Choosing operators to bound an observable: the π electrons of carbonyl ylide with its O–C3 bond stretched to 2.30 Å

Carbonyl ylide (C₂H₄O, SMILES C=[O+][CH2-], with its heavy atoms numbered from the left), with its O–C3 bond stretched from 1.29 to 2.30 Å. Bond lengths in Å: C1–O 1.28. We keep 4 electrons in 3 atom-centred combinations of RHF/6-31G* orbitals, and freeze the other 20. They are 1 = p(C1), 2 = p(O), 3 = p(C3).

Let a_p and b_p remove an up and a down electron from orbital p, and E_pq = a_p†a_q + b_p†b_q. Then H = Σ h_pq E_pq + ½ Σ (pq|rs) (E_pq E_rs − δ_qr E_ps) is defined by these rounded integrals, with h_pq = h_qp and (pq|rs) = (qp|rs) = (rs|pq). Any others are set to zero. That can drop small repulsion integrals, apart from their mean field, which we add to h. With that and the rounding, this H is only a model of the active space. Energies are in millihartree.
h11 = −1070, h22 = −1518, h33 = −1199, h12 = −139, h13 = 2, h23 = −13
(11|11) = 620, (11|22) = 361, (11|33) = 157, (22|22) = 808, (22|33) = 217, (33|33) = 542
(12|12) = 6
(11|12) = −7, (11|23) = −3, (22|12) = −14, (22|23) = −10

E₀ is the lowest energy of this finite-basis H for 4 electrons with total spin 0. ⟨H⟩ is linear in the moments γ_pq = ⟨E_pq⟩ and Γ(pq|rs) = ⟨E_pq E_rs⟩ − δ_qr γ_ps, the spin-free one- and two-electron reduced density matrices (RDMs). As H is real, we can take the state to be real, with γ_pq = γ_qp and Γ(pq|rs) = Γ(rs|pq) = Γ(qp|sr). Minimizing ⟨H⟩ over all values of the moments that meet a chosen set of necessary conditions is a semidefinite program, and gives a lower bound (the variational 2-RDM method, or bootstrap).

Our operators are the excitations E_pq, the triplet excitations M_pq = √6 b_p†a_q, the singlet pairs S_pq = b_q a_p + b_p a_q, the triplet pairs T_pq = √6 a_q a_p, the hole pairs S† and T†, and c_p = √2 a_p and c†. The square roots only clear fractions. Averaging a state over all directions of its spin leaves γ and Γ unchanged, so we always do so, for trial states too. Then γ and Γ determine the averages of our operators' products. Normal ordering gives
⟨E_pq†E_rs⟩ = δ_pr γ_qs + Γ(qp|rs)
⟨M_pq†M_rs⟩ = 3δ_pr γ_qs − Γ(qp|rs) − 2Γ(qs|rp)

The N-representability conditions that we impose are:
- Sum rules, two for the number of electrons and one for the total spin: Σ γ_pp = 4, Σ_r Γ(pq|rr) = 3γ_pq and Σ_r Γ(pr|rq) = 0.
- Box bounds: 0 ≤ γ_pp ≤ 2, 0 ≤ Γ(pp|qq) ≤ 4, and any other γ is within ±1 and Γ within ±2.
- ⟨A†A⟩ ≥ 0 for each single operator A above.
- The square O†O has ⟨O†O⟩ ≥ 0 for every real combination O of the operators in a chosen basis, so that their moment matrix ⟨A†B⟩ is positive semidefinite. It has a block for each type of operator, and the constant 1 counts as type E. Complete blocks give the P (S, T), Q (S†, T†) and G (E, M) conditions. With only two holes, Q alone would already be exact.

This H is small enough to diagonalize, so we do that first. To make a trial state, we take the main kets of the exact lowest state, and optimize and round their amplitudes. This trial state, which we don't normalize, gives an upper bound. In its kets, pq creates the singlet pair a_p†b_q† + a_q†b_p†, and pp creates a_p†b_p†.
ψ = 50|12 33⟩ + 48|22 33⟩ + 18|11 33⟩ − 5|13 22⟩ + 2|11 23⟩
Its energy is U ≈ −3532.439, and its correlation energy, counted from the determinant of its most occupied natural orbitals, is 36. The orbitals hold 0.74, 1.26 and 1.99 electrons, each rounded separately. By the gap we mean U minus the lower bound, and by a gain or loss a rise or fall of the lower bound. We also solve with complete blocks beforehand, and use that bound and E₀ to judge our progress and decide when to stop.

We want to bound X = γ11 − Γ(11|11) in the lowest state with this number and spin. It is the probability that orbital 1 holds exactly one electron, and is 0.6570 in ψ. That lowest state has ⟨H⟩ ≤ U, so we add that to the conditions, and find the least and the greatest X that they allow. We start from 13 operators, add 2 by a greedy search for the energy's bound, and drop 5 that add little to it. That gives this basis:
Block E: all but E13 and E33
Block M: M11, M21

We first find the interval that complete blocks allow, so that we can stop if ours gets nearly as narrow. At each step we look for single operators or groups of up to three that would rule out the solution at either end, and shortlist them by cheap estimates that use ψ. We try each candidate by solving for both ends again, and keep the one that narrows the interval most per operator. Those that we show or work through are picked afterwards: the winner, the best for each end and for the energy, and a sample that favours the better ones. We give each with the lowest eigenvalue that its block would have at each end's solution, and with what it would gain for the energy's own lower bound. The ends are rounded outwards, and their rises and falls follow from the rounded ends. Choices are made before rounding, and ties or very near ties are broken arbitrarily. Gains, losses and computed bounds follow from the rounded gaps, so a very small gain or loss shows as zero. Moments, matrix entries, weights and other diagnostics are each rounded from unrounded values, so they can disagree in the last digits, or show as zero when small. Numbers are computed in floating point unless they are called proved. Proved bounds are also rounded outwards, and the proof rounds U up. By the minimizer we mean the optimal moments, taken near their analytic centre if they aren't unique.

Step 1. Now 0.573 ≤ X ≤ 0.790, and the gap is 6.17. We try 13 candidates, and show 6.
The solution with the greatest X has Γ(12|12) = −0.19 (0.22 in ψ; coefficient 6 in ⟨H⟩, counting every term with this moment), γ11 = 0.89, γ12 = 0.81, γ22 = 1.12, Γ(11|11) = 0.10, Γ(11|12) = 0.28, Γ(11|22) = 0.81 and Γ(12|21) = 0.77. For O = M21 − 0.9 M12 + 0.7 M11,
⟨O†O⟩ = [3γ11 − 2Γ(11|22) − Γ(12|21)] + 0.81[3γ22 − 2Γ(11|22) − Γ(12|21)] + 0.49[3γ11 − 3Γ(11|11)] + 5.4Γ(12|12) − 4.2Γ(11|12) − 1.26[3γ12 − 3Γ(11|12)] = 0.28 + 0.79 + 1.16 − 1.03 − 1.18 − 2.00 = −1.98, against 0.55 in ψ.
add | eigenvalue at the least X | at the greatest | rise of the least X | fall of the greatest | gain for the energy
E13 | −0.0024 | −0.00013 | 0.000 | 0.000 | 0.03
M12 | −0.16 | −0.86 | 0.065 | 0.117 | 6.00
M23 | −0.0015 | −0.00070 | 0.000 | 0.001 | 0.04
M32 | −0.054 | −0.029 | 0.006 | 0.001 | 0.14
S12, S22, S23 | −0.0085 | −0.060 | 0.003 | 0.029 | 1.30
S11†, S12†, S22† | −0.12 | −0.58 | 0.070 | 0.123 | 6.09
We keep M12, which moves an electron from p(O) to p(C1) and flips its spin.

Step 2. Now 0.6380 ≤ X ≤ 0.6721, and the gap is 0.167. We try 11 candidates, and show 5.
The solution with the least X has γ11 = 0.730 (0.743 in ψ) and Γ(11|23) = 0.100 (0.084 in ψ; coefficient −6 in ⟨H⟩). For A = M21, B = M31 and C = M11,
⟨A†A⟩ = 3γ11 − 2Γ(11|22) − Γ(12|21) = 0.267
⟨A†B⟩ = −2Γ(11|23) − Γ(12|31) = −0.053, ⟨B†B⟩ = 3γ11 − 2Γ(11|33) − Γ(13|31) = 0.009
⟨A†C⟩ = −3Γ(11|12) = −0.714, ⟨B†C⟩ = −3Γ(11|13) = 0.083, ⟨C†C⟩ = 3γ11 − 3Γ(11|11) = 1.91
So O = A + 0.9B + 0.3C has ⟨O†O⟩ = −0.033, against 0.0013 in ψ.
add | at the least | at the greatest | rise | fall | energy
M22 | −0.0030 | −0.0026 | 0.0027 | 0.0021 | 0.044
M23 | −0.00054 | −0.00048 | 0.0006 | 0.0005 | 0.010
M31 | −0.027 | −0.023 | 0.0039 | 0.0030 | 0.061
M33 | −0.0022 | −0.0020 | 0.0027 | 0.0021 | 0.044
S11†, S12† | −0.0017 | −0.0018 | 0.0038 | 0.0044 | 0.070
We keep M31, which moves an electron from p(C1) to p(C3) and flips its spin.

Step 3. Now 0.6419 ≤ X ≤ 0.6691, and the gap is 0.106. We try 11 candidates, and show 9.
The solution with the least X has γ12 = 0.870 (0.861 in ψ; coefficient −278 in ⟨H⟩) and γ11 = 0.733 (0.743 in ψ). For A = M11, B = M12 and C = M13,
⟨A†A⟩ = 3γ11 − 3Γ(11|11) = 1.9258
⟨A†B⟩ = 3γ12 − 3Γ(11|12) = 1.8913, ⟨B†B⟩ = 3γ22 − 2Γ(11|22) − Γ(12|21) = 1.8968
⟨A†C⟩ = 3γ13 − 3Γ(11|13) = −0.202, ⟨B†C⟩ = 3γ23 − 2Γ(11|23) − Γ(12|31) = 0.203, ⟨C†C⟩ = 3γ33 − 2Γ(11|33) − Γ(13|31) = 3.78
So O = A − B + 0.1C has ⟨O†O⟩ = −0.0032, against 0.0032 in ψ.
add | at the least | at the greatest | rise | fall | energy
M13 | −0.0036 | −0.0038 | 0.0024 | 0.0027 | 0.036
M22 | −0.0022 | −0.0020 | 0.0018 | 0.0018 | 0.026
M23 | −0.0013 | −0.0012 | 0.0012 | 0.0012 | 0.017
M32 | −0.00048 | −0.00057 | 0.0002 | 0.0002 | 0.002
M33 | −0.0015 | −0.0014 | 0.0018 | 0.0018 | 0.026
S12, S22, S23 | −0.00037 | −0.00026 | 0.0001 | 0.0001 | 0.001
S11†, S12† | −0.0013 | −0.0013 | 0.0037 | 0.0043 | 0.053
S11†, S12†, S22† | −0.0025 | −0.0026 | 0.0047 | 0.0051 | 0.062
S11†, S12†, S33† | −0.0088 | −0.0094 | 0.0039 | 0.0044 | 0.055
We keep M13, which moves an electron from p(C3) to p(C1) and flips its spin.

Step 4. Now 0.6443 ≤ X ≤ 0.6664, and the gap is 0.070. We try 10 candidates, and show 6.
The solution with the greatest X has γ22 = 1.253 (1.264 in ψ). For A = E32, B = E11, C = E23 and D = E13,
⟨A†A⟩ = γ22 + Γ(23|32) = 0.01099
⟨A†B⟩ = Γ(11|23) = 0.0940, ⟨B†B⟩ = γ11 + Γ(11|11) = 0.847
⟨A†C⟩ = Γ(23|23) = 0.0135, ⟨B†C⟩ = Γ(11|23) = 0.094, ⟨C†C⟩ = γ33 + Γ(23|32) = 0.749
⟨A†D⟩ = Γ(13|23) = 0.0014, ⟨B†D⟩ = γ13 + Γ(11|13) = −0.133, ⟨C†D⟩ = Γ(13|32) = −0.863, ⟨D†D⟩ = γ33 + Γ(13|31) = 1.25
So O = A − 0.1B − 0.1C − 0.08D has ⟨O†O⟩ = −0.00083, against 0.0016 in ψ.
add | at the least | at the greatest | rise | fall | energy
E13 | −0.0010 | −0.0015 | 0.0026 | 0.0028 | 0.030
M22 | −0.00014 | −0.00046 | 0.0003 | 0.0003 | 0.004
M23 | −0.00038 | −0.00074 | 0.0010 | 0.0009 | 0.012
M32 | −0.0014 | −0.0021 | 0.0013 | 0.0013 | 0.015
S11, S12, S13 | −0.00012 | −0.00012 | 0.0005 | 0.0005 | 0.006
S11†, S12† | −0.00040 | −0.00047 | 0.0016 | 0.0018 | 0.020
We keep E13, which moves an electron from p(C3) to p(C1).

Step 5. Now 0.6469 ≤ X ≤ 0.6636, and the gap is 0.040. We try 9 candidates, and show 8.
The solution with the greatest X has γ22 = 1.255 (1.264 in ψ) and Γ(11|22) = 0.674 (0.666 in ψ). For A = M21, B = M32 and C = M11,
⟨A†A⟩ = 3γ11 − 2Γ(11|22) − Γ(12|21) = 0.26569
⟨A†B⟩ = −3Γ(12|32) = −0.07460, ⟨B†B⟩ = 3γ22 − 2Γ(22|33) − Γ(23|32) = 0.02140
⟨A†C⟩ = −3Γ(11|12) = −0.72710, ⟨B†C⟩ = −Γ(11|23) − 2Γ(12|31) = 0.20523, ⟨C†C⟩ = 3γ11 − 3Γ(11|11) = 1.9906
So O = A − 0.86B + 0.45C has ⟨O†O⟩ = −0.00031, against 0.000080 in ψ.
add | at the least | at the greatest | rise | fall | energy
M22 | −0.00014 | −0.00011 | 0.0004 | 0.0005 | 0.004
M23 | −0.00022 | −0.00014 | 0.0008 | 0.0007 | 0.007
M32 | −0.00032 | −0.00018 | 0.0001 | 0.0001 | 0.001
S11, S12, S13 | −0.000049 | −0.000058 | 0.0001 | 0.0001 | 0.001
S11†, S12†, S33† | −0.0025 | −0.0015 | 0.0003 | 0.0003 | 0.003
S11†, S22† | −0.00011 | −0.000084 | 0.0004 | 0.0004 | 0.004
S12†, S22† | −0.00018 | −0.00012 | 0.0009 | 0.0008 | 0.008
S12†, S22†, S33† | −0.0027 | −0.00014 | 0.0010 | 0.0010 | 0.009
We keep M23, which moves an electron from p(C3) to p(O) and flips its spin.

We have added 5 operators. We stop here, because little is left to gain in this way. A greedy search for the energy's bound, in which we allow larger groups, would have added the same ones.
basis | least X | greatest X | energy's gap
chosen for X | 0.6477 | 0.6629 | 0.033
complete | 0.6481 | 0.6625 | 0.030

For a proof, we bound H + fX from below with our basis, where 1/|f| is about the multiplier of the energy condition at each end. The certificates, rounded to rational numbers and verified in exact arithmetic, prove that in every state with this number and spin:
⟨H⟩ + 8.7X ≥ −3526.8037, so ⟨H⟩ ≤ −3532.4387 gives X ≥ 0.6477.
⟨H⟩ − 8.8X ≥ −3538.2718, so ⟨H⟩ ≤ −3532.4387 gives X ≤ 0.6629.
So we have proved 0.6477 ≤ X ≤ 0.6629 in the lowest state of this H with this number and spin. The exact state from our earlier diagonalization has X ≈ 0.6553.